Barta and Temple with polynomials for a quadratic-plus-quartic potential in a disc

(a) A particle in the unit disc, with ψ = 0 on the boundary, has H = −∇² + V with V = 8r⁴ − 2r² (ħ²/2m = 1). E₀ is its lowest energy. Enclose E₀.
(b) As in (a), with V = 8r⁴ − 30r².

Bounds are rounded outwards (lower ones down, upper ones up), the second level without V is rounded down, and energy variances are rounded up. Gaps and percentages come from the rounded numbers as printed.

(a) The ground state has no node, so work among radial states. Here ∇²ψ = ψ″ + ψ′/r, with weight r.

If ψ > 0 inside, Barta's inequality gives E₀ ≥ inf U, where U = Hψ/ψ.

For ψ = (1 − r²)(1 − r²/3) = 1 − 4r²/3 + r⁴/3, Hψ = 16/3 − 22r²/3 + 32r⁴/3 − 34r⁶/3 + 8r⁸/3, and
  (3 − r²)(U − 21/4) = 1/4 − 3r²/4 + 26r⁴ − 8r⁶ = (9/16)(r² − 2/3)² + r⁴(407/16 − 8r²) ≥ 0
so E₀ ≥ 21/4 = 5.25.

For ψ = (1 − r²)(1 − r²/2 + r⁴/10) = 1 − 3r²/2 + 3r⁴/5 − r⁶/10, Hψ = 6 − 58r²/5 + 73r⁴/5 − 66r⁶/5 + 5r⁸ − 4r¹⁰/5, and
  (10 − 5r² + r⁴)(U − 23/4) = 5/2 − 109r²/4 + 337r⁴/4 − 42r⁶ + 8r⁸ = 8(r⁴ − 21r²/8 + 1/2)² + (625/32)(r² − 4/25)² + 51r⁴/32 ≥ 0
so E₀ ≥ 23/4 = 5.75.

Without V the second level of this sector is j² > 30, with j the second zero of the Bessel function of order 0. As
  V + 1/8 = 1/8 − 2r² + 8r⁴ = 8(r² − 1/8)² ≥ 0
H's second level is E₁ ≥ 30 − 1/8 > 29 = ρ. If E₁ ≥ ρ, then (H − E₀)(H − ρ) ≥ 0, so a state of mean energy η < ρ and variance σ² gives Temple's bounds η − σ²/(ρ − η) ≤ E₀ ≤ η.

For ψ = 1 − 13r²/8 + 13r⁴/16 − 3r⁶/16, (H − 6)ψ = 1/2 − 21r²/4 + 105r⁴/8 − 27r⁶/2 + 55r⁸/8 − 3r¹⁰/2. Averaging over the normalized measure, ⟨rⁿ⟩ = 2/(n + 2). Then
  ‖ψ‖² = ⟨1 − 13r²/4 + 273r⁴/64 − 193r⁶/64 + 325r⁸/256 − 39r¹⁰/128 + 9r¹²/256⟩ = 1 − 13/8 + 91/64 − 193/256 + 65/256 − 13/256 + 9/1792 = 225/896
  (ψ, (H − 6)ψ) = ⟨1/2 − 97r²/16 + 353r⁴/16 − 627r⁶/16 + 5179r⁸/128 − 3341r¹⁰/128 + 1351r¹²/128 − 321r¹⁴/128 + 9r¹⁶/32⟩ = 1/2 − 97/32 + 353/48 − 627/64 + 5179/640 − 3341/768 + 193/128 − 321/1024 + 1/32 = −33/5120
  ‖(H − 6)ψ‖² = ⟨1/4 − 21r²/4 + 651r⁴/16 − 2421r⁶/16 + 20537r⁸/64 − 6849r¹⁰/16 + 12111r¹²/32 − 225r¹⁴ + 5617r¹⁶/64 − 165r¹⁸/8 + 9r²⁰/4⟩ = 1/4 − 21/8 + 217/16 − 2421/64 + 20537/320 − 2283/32 + 12111/224 − 225/8 + 5617/576 − 33/16 + 9/44 = 6541/221760
so η = 6 + (−33/5120)/(225/896) = 17923/3000 and σ² = (6541/221760)/(225/896) − (77/3000)² < 0.117. Thus E₀ ≥ 17923/3000 − 0.117/(29 − 17923/3000) > 5.9692.

So 5.9692 ≤ E₀ ≤ 5.9744, a gap of 0.090% of the kinetic energy (5.79). Numerically (uncertified) E₀ ≈ 5.97174. On the same scale the lower bounds 5.2500, 5.7500 and 5.9692 miss it by 12%, 3.8% and 0.044%, and the upper by 0.046%.

(b) For ψ = (1 − r²)(1 + r²) = 1 − r⁴, Hψ = −14r² + 8r⁴ + 30r⁶ − 8r⁸, and
  (1 − r)(1 + r)(1 + r²)(U + 10/3) = 10/3 − 14r² + 14r⁴/3 + 30r⁶ − 8r⁸ = (r² − 1/3)²[r²(74/3 − 8r²) + 149/9] + (49/9)(r² − 11/21)² ≥ 0
so E₀ ≥ −10/3 > −3.3334.

For ψ = (1 − r²)(1 + 4r²/3 − r⁴) = 1 + r²/3 − 7r⁴/3 + r⁶, Hψ = −4/3 + 22r²/3 − 38r⁴ + 218r⁶/3 − 146r⁸/3 + 8r¹⁰, and
  (3 + 4r² − 3r⁴)(U + 4/3) = 70r²/3 − 100r⁴ + 122r⁶ − 24r⁸ = r²(r² − 1/2)²(90 − 24r²) + 8r²(r² − 1/4)² + r²/3 ≥ 0
so E₀ ≥ −4/3 > −1.3334.

As
  V + 22 = 22 − 30r² + 8r⁴ = (1 − r²)(22 − 8r²) ≥ 0
H's second level is E₁ ≥ 30 − 22 = 8 = ρ.

For ψ = 1 + r²/4 − 9r⁴/4 + r⁶, (H + 1)ψ = 25r²/4 − 151r⁴/4 + 141r⁶/2 − 48r⁸ + 8r¹⁰. Averaging over the normalized measure, ⟨rⁿ⟩ = 2/(n + 2). Then
  ‖ψ‖² = ⟨1 + r²/2 − 71r⁴/16 + 7r⁶/8 + 89r⁸/16 − 9r¹⁰/2 + r¹²⟩ = 1 + 1/4 − 71/48 + 7/32 + 89/80 − 3/4 + 1/7 = 1663/3360
  (ψ, (H + 1)ψ) = ⟨25r²/4 − 579r⁴/16 + 47r⁶ + 973r⁸/16 − 1603r¹⁰/8 + 361r¹²/2 − 66r¹⁴ + 8r¹⁶⟩ = 25/8 − 193/16 + 47/4 + 973/80 − 1603/48 + 361/14 − 33/4 + 8/9 = 19/5040
  ‖(H + 1)ψ‖² = ⟨625r⁴/16 − 3775r⁶/8 + 36901r⁸/16 − 23691r¹⁰/4 + 34777r¹²/4 − 7372r¹⁴ + 3432r¹⁶ − 768r¹⁸ + 64r²⁰⟩ = 625/48 − 3775/32 + 36901/80 − 7897/8 + 34777/28 − 1843/2 + 1144/3 − 384/5 + 64/11 = 2839/36960
so η = −1 + (19/5040)/(1663/3360) = −4951/4989 and σ² = (2839/36960)/(1663/3360) − (38/4989)² < 0.156. Thus E₀ ≥ −4951/4989 − 0.156/(8 + 4951/4989) > −1.0098.

So −1.0098 ≤ E₀ ≤ −0.9923, a gap of 0.26% of the kinetic energy (6.71). Numerically (uncertified) E₀ ≈ −0.99489. On the same scale the lower bounds −3.3334, −1.3334 and −1.0098 miss it by 35%, 5.0% and 0.22%, and the upper by 0.039%.